13 repelling beads joined by 16 springs

Classical beads a to m move in three dimensions. Each of the springs ab, am, bc, bj, bm, cd, ce, cl, ef, fg, fk, fl, gh, gi, gj, hi has the energy r²/2, and each of the 78 pairs of beads adds 1/r², r being their distance. Springs can cross. Enclose the lowest energy E₀.

Bounds are rounded outwards (lower ones down, upper ones up), the best c down, and energies in other dimensions up. Unless stated otherwise, gaps come from the printed bounds, and shares of the gap are rounded so that they add up.

For any w > 0, 1/r² ≥ m(w) − wr²/2 with m = √(2w), and equality at w = 2/r⁴. Giving each pair a weight w leaves Σ m(w) plus a quadratic form in the positions, with the matrix Ω = L − L(w), where L is the springs' graph Laplacian and L(w) that of the weights. So Ω ⪰ 0 proves E₀ ≥ Σ m(w).

Equal weights. The degrees are 2, 4, 4, 1, 2, 4, 4, 2, 2, 2, 1, 2, 2, and det(λ − L) = λ(λ − 2)(λ − 3)²(λ² − 5λ + 2)(λ³ − 9λ² + 20λ − 13)(λ⁴ − 10λ³ + 29λ² − 23λ + 5). Its lowest nonzero root, 0.365, must cover the eigenvalue 13w of L(w), so w = 0.02807 (rounded down) and E₀ ≥ 18.48.

Paths. There are 16, 23, 24, 11, 4 pairs at graph distances D = 1, 2, 3, 4, 5. Try w = c/D⁴. By Cauchy–Schwarz a pair's r² is at most D times the sum of r² along a shortest path, so it loads each spring there by c/D³, shared equally among such paths. The loads, divided by c, are
bc fg: 1 + 6/8 + 9/27 + 3/64 + 2/125 = 2.1462
bj gj: 1 + 4/8 + (20/3)/27 + 6/64 + (4/3)/125 = 1.8513
ce cl ef fl: 1 + 3/8 + (25/6)/27 + (5/2)/64 + (4/3)/125 = 1.5791
cd fk: 1 + 3/8 + 4/27 + 2/64 + 2/125 = 1.5704
ab bm gh gi: 1 + 2/8 + 4/27 + 3/64 + 1/125 = 1.453
am hi: 1
Loads up to 1 keep Ω ⪰ 0, so c ≈ 0.4659. The unrounded c gives m ≈ 0.9653, 0.2413, 0.1073, 0.0603, 0.0386 and E₀ ≥ 24.38. Testing Ω directly allows c = 0.616, for 28.04.

Free weights. E is convex in the Gram matrix of the beads, so its minimum in 12 dimensions is easy to find, and its unrounded distances give the best w, here rounded down.
pairs | D | r | w | m | r in 3D
ab bm gh gi | 1 | 1.326 | 0.647 | 1.13754 | 1.33
am hi | 1 | 1.162 | 1.09 | 1.47648 | 1.16
bc fg | 1 | 1.610 | 0.297 | 0.77071 | 1.61
bj gj | 1 | 1.473 | 0.425 | 0.92195 | 1.47
cd fk | 1 | 1.370 | 0.568 | 1.06583 | 1.37
ce cl ef fl | 1 | 1.394 | 0.528 | 1.02762 | 1.39
ac cm fh fi | 2 | 2.678 | 0.0388 | 0.27857 | 2.68
aj hj ij jm | 2 | 2.443 | 0.0561 | 0.33496 | 2.44
bd gk | 2 | 2.558 | 0.0467 | 0.30561 | 2.56
be bl eg gl | 2 | 2.531 | 0.0487 | 0.31209 | 2.53
bg | 2 | 2.796 | 0.0327 | 0.25573 | 2.80
cf | 2 | 2.161 | 0.0916 | 0.42802 | 2.16
cj fj | 2 | 2.310 | 0.0702 | 0.37470 | 2.31
de dl ek kl | 2 | 2.335 | 0.0672 | 0.36661 | 2.34
el | 2 | 1.594 | 0.309 | 0.78613 | 1.59
ad dm hk ik | 3 | 3.210 | 0.0188 | 0.19391 | 3.21
ae al eh ei em hl il lm | 3 | 3.687 | 0.0108 | 0.14697 | 3.56–3.81
ag bh bi gm | 3 | 3.868 | 0.00893 | 0.13364 | 3.87
bf cg | 3 | 2.938 | 0.0268 | 0.23152 | 2.94
ck df | 3 | 3.335 | 0.0161 | 0.17944 | 3.34
dj jk | 3 | 3.613 | 0.0117 | 0.15297 | 3.61
ej jl | 3 | 2.545 | 0.0476 | 0.30854 | 2.55
af ch ci fm | 4 | 4.169 | 0.00662 | 0.11507 | 4.17
ah ai hm im | 4 | 4.794 | 0.00378 | 0.08695 | 4.72–4.86
bk dg | 4 | 4.301 | 0.00584 | 0.10807 | 4.30
dk | 4 | 4.277 | 0.00597 | 0.10927 | 4.28
ak dh di km | 5 | 5.523 | 0.00214 | 0.06542 | 5.52
Ω has the diagonal 0.102, 1.757, 1.783, 0.169, 0.312, 1.783, 1.757, 0.102, 0.102, 0.667, 0.169, 0.312, 0.102, and exact elimination finds only the positive pivots 0.102, 0.540, 1.17, 0.05, 0.107, 0.331, 1.12, 0.01, 0.01, 0.009, 0.003, 0.0009. So E₀ ≥ 30.756. Weights of 14 digits (0.02 s) give 30.7813, and with the best of 150 descents in 3D,
30.7813 ≤ E₀ ≤ 30.7843.

Relative to the upper bound, the gap is 40% with equal weights, 21% with paths, 8.9% with the best c and 0.0097% with free weights. The relaxed optimum spans 5 dimensions (numerically), with Σx² = 37.7, 21.0, 1.27, 0.676, 0.676 along its principal axes. The trial has Σx² = 37.7, 21.0, 2.62. Of the gap, from unrounded values, 0.1% is the quadratic form Ω, and the tangents lose 99.9%, led by the rows of ae (94.4%) and ah (5.2%). The best energies found in 1D (57.9820) and in 2D (31.3607) obey the same bound.